An electron in a layer with a Coulomb-like wall potential and an electric field: hypervirial bounds

In effective atomic units, H = −½ d²/dz² − 0.5/z + 0.02z acts in the 1D continuum region 0 < z < 6, with ψ = 0 on both walls. The electric force is 0.02, towards the left wall. Use moments of the density to locate E, the lowest level, and its force on the wall at z = R = 6, meaning −∂E/∂R at fixed potential.

Bounds, including intermediate ones, are rounded outwards (lower ones down, upper ones up). Gaps come from the printed numbers.

With z = 6x and e = 72E, u = ψ obeys −u″ + Qu = eu, where Q = −6/x + (216/25)x. Let ∫u² dx = 1 and w = u′(1)². For g(0) = 0, the commutator with g∂ + ∂g gives ⟨Dg⟩ = g(1)w, where Dg = ½g‴ + 2(e − Q)g′ − Q′g. So
  g = x: w = 2e + 6⟨1/x⟩ − (648/25)⟨x⟩
  g = x²: w = 4e⟨x⟩ + 18 − (216/5)⟨x²⟩
  g = x³: w = 6e⟨x²⟩ + 3 + 30⟨x⟩ − (1512/25)⟨x³⟩
  g = x⁴: w = 8e⟨x³⟩ + 12⟨x⟩ + 42⟨x²⟩ − (1944/25)⟨x⁴⟩
  g = x⁵: w = 10e⟨x⁴⟩ + 30⟨x²⟩ + 54⟨x³⟩ − (2376/25)⟨x⁵⟩
  g = x⁶: w = 12e⟨x⁵⟩ + 60⟨x³⟩ + 66⟨x⁴⟩ − (2808/25)⟨x⁶⟩
  g = x⁷: w = 14e⟨x⁶⟩ + 105⟨x⁴⟩ + 78⟨x⁵⟩ − (648/5)⟨x⁷⟩
  g = x⁸: w = 16e⟨x⁷⟩ + 168⟨x⁵⟩ + 90⟨x⁶⟩ − (3672/25)⟨x⁸⟩
If Dg > 0 inside and g(1) ≤ 0, the two sides have opposite signs, so no level has that e. Dg is linear in e, so checking two energies excludes all between. The windows below are placed knowing the levels, from local-energy bounds.

The term 0.02z is at least 0. Removing the wall at z = 6 lowers every level, to the Coulomb level n = 1, so E ≥ −0.5²/(2·1²) = −0.1250. The search therefore starts at e = −9.

g = x − 24x² + 101x³ − 201x⁴ + 219x⁵ − 127x⁶ + 31x⁷ has g(1) = 0 and
  x·Dg = e(2x − 96x² + 606x³ − 1608x⁴ + 2190x⁵ − 1524x⁶ + 434x⁷) + 6 − 129x + (14802/25)x² − (4176/5)x³ − (47562/25)x⁴ + (262569/25)x⁵ − (459894/25)x⁶ + (356616/25)x⁷ − (20088/5)x⁸.
At e = −9 that is 6 − 147x + (36402/25)x² − (31446/5)x³ + (314238/25)x⁴ − (230181/25)x⁵ − (116994/25)x⁶ + (258966/25)x⁷ − (20088/5)x⁸, which stays above 0.22 on 0 < x < 1, coming closest near x = 0.45.
At e = −7 that is 6 − 143x + (31602/25)x² − (25386/5)x³ + (233838/25)x⁴ − (120681/25)x⁵ − (193194/25)x⁶ + (280666/25)x⁷ − (20088/5)x⁸, which stays above 0.069 on 0 < x < 1, coming closest near x = 0.12.
This excludes −9 ≤ e ≤ −7.

g = x − 36x² + 172x³ − 392x⁴ + 514x⁵ − 399x⁶ + 171x⁷ − 31x⁸ has g(1) = 0 and
  x·Dg = e(2x − 144x² + 1032x³ − 3136x⁴ + 5140x⁵ − 4788x⁶ + 2394x⁷ − 496x⁸) + 6 − 132x + (10752/25)x² + (2556/5)x³ − (164664/25)x⁴ + (552573/25)x⁵ − (1018014/25)x⁶ + (1050642/25)x⁷ − (110808/5)x⁸ + (113832/25)x⁹.
At e = −7 that is 6 − 146x + (35952/25)x² − (33564/5)x³ + (384136/25)x⁴ − (346927/25)x⁵ − (180114/25)x⁶ + (631692/25)x⁷ − (93448/5)x⁸ + (113832/25)x⁹, which stays above 0.1 on 0 < x < 1, coming closest near x = 0.36.
At e = −6.5 that is 6 − 145x + (34152/25)x² − (30984/5)x³ + (344936/25)x⁴ − (282677/25)x⁵ − (239964/25)x⁶ + (661617/25)x⁷ − (94688/5)x⁸ + (113832/25)x⁹, which stays above 0.028 on 0 < x < 1, coming closest near x = 0.33.
This excludes −7 ≤ e ≤ −6.5.

g = −23x² + 146x³ − 352x⁴ + 417x⁵ − 248x⁶ + 60x⁷ has g(1) = 0 and
  x·Dg = e(−92x² + 876x³ − 2816x⁴ + 4170x⁵ − 2976x⁶ + 840x⁷) + 24x + 156x² − (6402/5)x³ − (29802/25)x⁴ + (432588/25)x⁵ − (873792/25)x⁶ + (696384/25)x⁷ − 7776x⁸.
At e = 3 that is 24x − 120x² + (6738/5)x³ − (241002/25)x⁴ + (745338/25)x⁵ − (1096992/25)x⁶ + (759384/25)x⁷ − 7776x⁸, which stays above 0.14x on 0 < x < 1, coming closest near x = 0.42.
At e = 9 that is 24x − 672x² + (33018/5)x³ − (663402/25)x⁴ + (1370838/25)x⁵ − (1543392/25)x⁶ + (885384/25)x⁷ − 7776x⁸, which stays above 0.89x on 0 < x < 1, coming closest near x = 0.09.
This excludes 3 ≤ e ≤ 9.

Local-energy bounds show that the lowest level is the only one between e = −6.5 and 3, with the next Δ ≈ 28.9 higher. For each degree of g, linear programs extend chains of excluded windows inwards from those two values until the steps become small, each aimed part of the way to the known level and checked exactly. On what is left, any g with g(1) = 1 puts w between the extremes of Dg.
degree | new windows | e ≥ | e ≤ | gap/Δ | w ≥ | w ≤ | seconds
4 | 0 | −6.5 | 3.0 | 0.33 | 0 | 14 | 0.07
6 | 0 | −6.5 | 3.0 | 0.33 | 2 | 13 | 0.09
8 | 9 | −5.8 | −2.2 | 0.12 | 3.5 | 6.2 | 0.3
10 | 34 | −4.80 | −3.91 | 0.031 | 4.20 | 4.82 | 0.8
12 | 9 | −4.78 | −4.07 | 0.025 | 4.21 | 4.71 | 0.4
14 | 2 | −4.77 | −4.08 | 0.024 | 4.23 | 4.70 | 0.3
16 | 4 | −4.62 | −4.09 | 0.018 | 4.32 | 4.69 | 0.4
The best of these give −0.0642 ≤ E ≤ −0.0568, and the force w/(2R³) = w/432 lies between 0.01000 and 0.01086.

The eigenfunction has e ≈ −4.394, ⟨1/x⟩ ≈ 3.790, ⟨x⟩ ≈ 0.3655 and ⟨x²⟩ ≈ 0.1643 (uncertified), so the first relation reads w ≈ −8.788 + 22.740 − 9.474 ≈ 4.48.